Freezing one spin at a time: a lower bound for a 12-site piece of the triangular lattice in the Hubbard model

The sites, with one orbital each, lie on a triangular grid:

   1
 2   3           4
       5   6   7   8
     9  10  11
              12

The 17 nearest-neighbour bonds are 1–2–3, 5–6–7–8, 9–10–11–12, 1–3, 3–5, 4–7, 4–8, 5–9, 5–10, 6–10, 6–11 and 7–11. The Hamiltonian is H = −t Σ hᵢⱼ + Σ εᵢnᵢ + U Σ nᵢ↑nᵢ↓, where hᵢⱼ = Σσ (c†ᵢσ cⱼσ + h.c.) hops along a bond. Here t = 1 and U = 3, so energies are in units of t. The site energy εᵢ is −3 on site 6, and 0 elsewhere.

We bound E₀, the lowest energy of this finite lattice model with 14 electrons, from below using only 12×12 matrices.

Bounds are rounded outwards (lower ones down, upper ones up), unless marked “about”. Gaps and percentages come from the printed numbers.

The one-electron levels are −4.563, −2.271, −1.910, −1.258, −0.905, 0.338, 0.766, 1 (three times), 1.768 and 2.035, so 14 free electrons close a shell below a gap of 0.234. Minimizing the one-body part and the interaction separately gives about −13.61. From above, the best determinant found, which breaks spin symmetry with |n↑ − n↓| up to 0.72, gives −7.782 and a Lanczos vector of spin 1 over 627,264 determinants gives E₀ ≤ −8.674, a correlation energy of 0.892.

Every multiplet has a state with seven electrons of each spin. Write H = H↑ + H↓, where H↑ has the up spins' one-body terms and half of the interaction. The down electrons don't move in H↑ (a Falicov–Kimball model), so its minimum is found by freezing them on seven sites, raising those by 1.5, and filling the lowest seven levels. H↓ has the same minimum. There are 792 patterns, in 428 symmetry classes, and all were bounded in interval arithmetic in 0.01 s. These are the lowest eight and the highest two. A bond is cut if just one of its ends holds a frozen electron.

frozen on | equivalent patterns | bonds cut | moving electrons there | energy ≥
{1, 2, 3, 4, 7, 8, 10} | 1 | 7 | 2.46 | −5.6199
{1, 4, 5, 7, 8, 9, 10} | 2 | 8 | 2.46 | −5.5890
{1, 2, 3, 5, 7, 9, 10} | 1 | 7 | 2.36 | −5.5813
{1, 2, 3, 4, 7, 8, 11} | 1 | 5 | 2.47 | −5.5458
{3, 4, 5, 7, 8, 9, 10} | 1 | 7 | 2.40 | −5.4987
{1, 2, 4, 5, 7, 8, 10} | 1 | 10 | 2.63 | −5.4910
{1, 3, 4, 5, 7, 8, 10} | 2 | 9 | 2.55 | −5.4727
{4, 5, 7, 8, 9, 10, 11} | 1 | 6 | 2.43 | −5.4536
{1, 3, 5, 6, 9, 11, 12} | 2 | 8 | 3.00 | −4.1783
{1, 2, 4, 6, 8, 9, 12} | 1 | 11 | 3.35 | −4.1372

With {1, 2, 3, 4, 7, 8, 10} frozen, the filled levels are −4.327, −1.480, −0.893, −0.500, −0.324, 0.792 and 1.113, and the next is 2.248. Before rounding, the filled levels add up to the table's first energy, so E₀ ≥ 2×(−5.6199) = −11.2398. That closes 48% of the distance from −13.61 to the upper bound and leaves 288% of the correlation energy.

Nothing yet makes the frozen and the moving electrons share one density, as the two spins do at Sᶻ = 0 in any multiplet. Adding Σ wᵢ(nᵢ↑ − nᵢ↓) to H↑ and subtracting it from H↓ leaves H unchanged, and keeps the halves mirror images. A moving electron now pays wᵢ and a frozen one −wᵢ. The table gives mean densities per spin and site for the pattern above, each rounded on its own, and tuned values of w, with w₁ = 0.

equivalent sites | frozen | moving | trial state | w
1, 2 | 1 | 0.38 | 0.48 | 0
3 | 1 | 0.38 | 0.57 | −0.03
4, 8 | 1 | 0.36 | 0.64 | −0.05
5 | 0 | 0.84 | 0.55 | −0.01
6 | 0 | 0.98 | 0.90 | 0.45
7 | 1 | 0.34 | 0.59 | −0.14
9 | 0 | 0.90 | 0.52 | −0.03
10 | 1 | 0.26 | 0.50 | −0.09
11 | 0 | 0.83 | 0.56 | 0.02
12 | 0 | 0.98 | 0.59 | 0.18

lowest patterns now | bonds cut | filled levels' sum ≥ | Σw over the pattern | energy ≥
{1, 2, 3, 6, 7, 9, 11} | 9 | −4.6531 | 0.27 | −4.9231
{1, 2, 3, 7, 9, 11, 12} | 8 | −4.9198 | 0 | −4.9198
{1, 2, 3, 5, 9, 10, 12} | 4 | −4.8989 | 0.02 | −4.9189
{1, 2, 3, 5, 6, 10, 12} | 6 | −4.4168 | 0.5 | −4.9168
{1, 5, 6, 7, 10, 11, 12} | 7 | −4.5062 | 0.41 | −4.9162
{1, 2, 3, 4, 6, 9, 11} | 11 | −4.5561 | 0.36 | −4.9161

So E₀ ≥ 2×(−4.9231) = −9.8462, and the gap shrinks by 54%, to 131% of the correlation energy. For other U and electron numbers N the same steps give:

U | N | a lowest pattern at w = 0 | bonds cut | E₀ ≥ | with tuned w | E₀ ≤ (determinant)
−4 | 14 | {1, 3, 4, 6, 9, 11, 12} | 12 | −41.437 | −41.114 | −39.271
0.5 | 14 | {1, 2, 4, 5, 7, 8, 10} | 10 | −18.035 | −17.495 | −17.374
2 | 14 | {1, 2, 3, 4, 7, 8, 10} | 7 | −13.776 | −12.633 | −11.296
4 | 14 | {1, 2, 3, 5, 7, 9, 10} | 7 | −8.843 | −7.250 | −4.725
8 | 14 | {1, 2, 3, 5, 7, 9, 10} | 7 | −0.051 | 2.057 | 5.052
16 | 14 | {1, 2, 3, 5, 7, 9, 10} | 7 | 16.632 | 18.871 | 21.807
3 | 8 | {1, 10, 11, 12} | 7 | −18.368 | −16.831 | −15.722
3 | 10 | {1, 2, 4, 5, 10} | 10 | −17.862 | −16.279 | −14.929
3 | 12 | {1, 3, 4, 7, 9, 11} | 11 | −15.281 | −13.737 | −11.923
3 | 16 | {3, 4, 5, 7, 8, 9, 10, 11} | 7 | −5.219 | −4.176 | −2.706
3 | 18 | {1, 3, 4, 5, 7, 9, 10, 11, 12} | 8 | 2.552 | 3.330 | 3.966
3 | 20 | {1, 2, 3, 4, 5, 7, 9, 10, 11, 12} | 6 | 10.490 | 11.278 | 11.867